Sharing out the kinetic energy in H₆⁵⁺ as a piece of the body-centred cubic lattice

Nuclei 1–6, each of charge 1, are fixed at (0,0,0), (0,0,2), (0,0,4), (1,1,1), (1,1,3) and (1,1,5), in units of 1.5/√3. An electron in ℝ³, at distances r₁, …, r₆ from them, has H = −½Δ − 1/r₁ − … − 1/r₆ in atomic units. How well do fragments of fewer than 6 nuclei bound its ground energy E from below?

Bounds are rounded outwards (lower ones down, upper ones up). Gaps, and the percentages of them closed, come from the printed bounds.

The point group C₂h makes the sites within {1,6}, {2,5} and {3,4} equivalent. The distances are
site | to 1 | to 2 | to 3 | to 4 | to 5 | to 6
1 | 0 | 1.73 | 3.46 | 1.5 | 2.87 | 4.5
2 | 1.73 | 0 | 1.73 | 1.5 | 1.5 | 2.87
3 | 3.46 | 1.73 | 0 | 2.87 | 1.5 | 1.5

If H is an average of Hamiltonians with charges on fewer sites, E is at least the average of their ground energies, since H's ground state is a trial state for each of these fragments. If each fragment's weight is shared among its images under C₂h, it's enough to match the total charges 2 on {1,6}, 2 on {2,5} and 2 on {3,4}. Single atoms do best with charge 6 each and the weights 1/3, 1/3 and 1/3, which gives E ≥ −18. For more sites, a search with linear programs picks weights, and charges in steps of 0.5. Beyond pairs it skips some sets of sites, favouring the most spread out. Pairs are certified in spheroidal coordinates, larger fragments by Birman–Schwinger.

With nearest-neighbour pairs:
−½Δ − 3/r₁ − 3/r₄ (sites 1.5 apart) ≥ −6.806, weight 2/3
−½Δ − 3/r₂ − 3/r₅ (sites 1.5 apart) ≥ −6.806, weight 1/3
The charges add up: (2/3)(3) = 2 on {1,6}; (1/3)(6) = 2 on {2,5}; (2/3)(3) = 2 on {3,4}. So E ≥ −(2/3)(6.806) − (1/3)(6.806) ≥ −6.806.

With all pairs:
−½Δ − 3/r₁ − 3/r₅ (sites 2.87 apart) ≥ −5.559, weight 2/3
−½Δ − 3/r₃ − 3/r₄ (sites 2.87 apart) ≥ −5.559, weight 1/3
The charges add up: (2/3)(3) = 2 on {1,6}; (2/3)(3) = 2 on {2,5}; (1/3)(6) = 2 on {3,4}. So E ≥ −(2/3)(5.559) − (1/3)(5.559) ≥ −5.559.

With triples:
−½Δ − 2.5/r₁ − 2/r₂ − 2.5/r₅ (sites 1.73, 2.87, 1.5 apart) ≥ −5.609, weight 2/25
−½Δ − 2/r₁ − 1.5/r₃ − 1.5/r₅ (sites 3.46, 2.87, 1.5 apart) ≥ −3.050, weight 2/5
−½Δ − 2.5/r₁ − 2/r₃ − 2/r₅ ≥ −4.495, weight 2/5
−½Δ − 2/r₂ − 2.5/r₃ − 2.5/r₄ (sites 1.73, 1.5, 2.87 apart) ≥ −5.609, weight 3/25
The charges add up: (2/25)(2.5) + (2/5)(2) + (2/5)(2.5) = 2 on {1,6}; (2/25)(4.5) + (2/5)(1.5) + (2/5)(2) + (3/25)(2) = 2 on {2,5}; (2/5)(1.5) + (2/5)(2) + (3/25)(5) = 2 on {3,4}. So E ≥ −(2/25)(5.609) − (2/5)(3.050) − (2/5)(4.495) − (3/25)(5.609) ≥ −4.140.

With quadruples:
−½Δ − 1.5/r₁ − 1.5/r₂ − 1.5/r₅ − 1.5/r₆ (sites 1.73, 2.87, 4.5, 1.5, 2.87, 1.73 apart) ≥ −3.746, weight 1/3
−½Δ − 1.5/r₁ − 1.5/r₃ − 1.5/r₄ − 1.5/r₅ (sites 3.46, 1.5, 2.87, 2.87, 1.5, 1.73 apart) ≥ −3.769, weight 2/3
The charges add up: (1/3)(3) + (2/3)(1.5) = 2 on {1,6}; (1/3)(3) + (2/3)(1.5) = 2 on {2,5}; (2/3)(3) = 2 on {3,4}. So E ≥ −(1/3)(3.746) − (2/3)(3.769) ≥ −3.762.

All 6 nuclei together, with 12 Sturmian shells each, give −3.5210 ≤ E ≤ −3.5159 in 2.5 s. Gaps are measured from −3.5159.
fragments | site sets tried | lower | gap/(−E) | previous gap closed | added time
atoms | 3 | −18 | 412% | – | –
nearest-neighbour pairs | 3 | −6.806 | 94% | 77% | 0.1 s
all pairs | 9 | −5.559 | 58% | 38% | 0.4 s
triples | 8 | −4.140 | 18% | 69% | 20 s
quadruples | 8 | −3.762 | 7.0% | 61% | 23 s

By weight, the chosen pairs are 2.87 apart, against 2.30 over all 15 pairs. Searching again without one pair and its equivalents takes −5.559 to −5.845 for {1,5} and −5.785 for {3,4}. The pair bound lets each fragment choose its own state, with these uncertified moments:
state | ⟨−½Δ⟩ | ⟨1/r⟩ at 1,6 | ⟨1/r⟩ at 2,5 | ⟨1/r⟩ at 3,4
{1,5}, charges 3, 3 | 4.42 | 1.66 | 1.66 | –
{3,4}, charges 3, 3 | 4.42 | – | – | 1.66
all 6 | 0.87 | 0.483 | 0.989 | 0.722
On average they pay 4.42 of kinetic energy for 9.98 of attraction, where the real state pays 0.87 for 4.4.

The nuclei repel by at least 7.486, so the −6.806 from nearest-neighbour pairs, unlike the atoms' bound, puts this geometry above −0.5, the energy of hydrogen and 5 distant bare nuclei.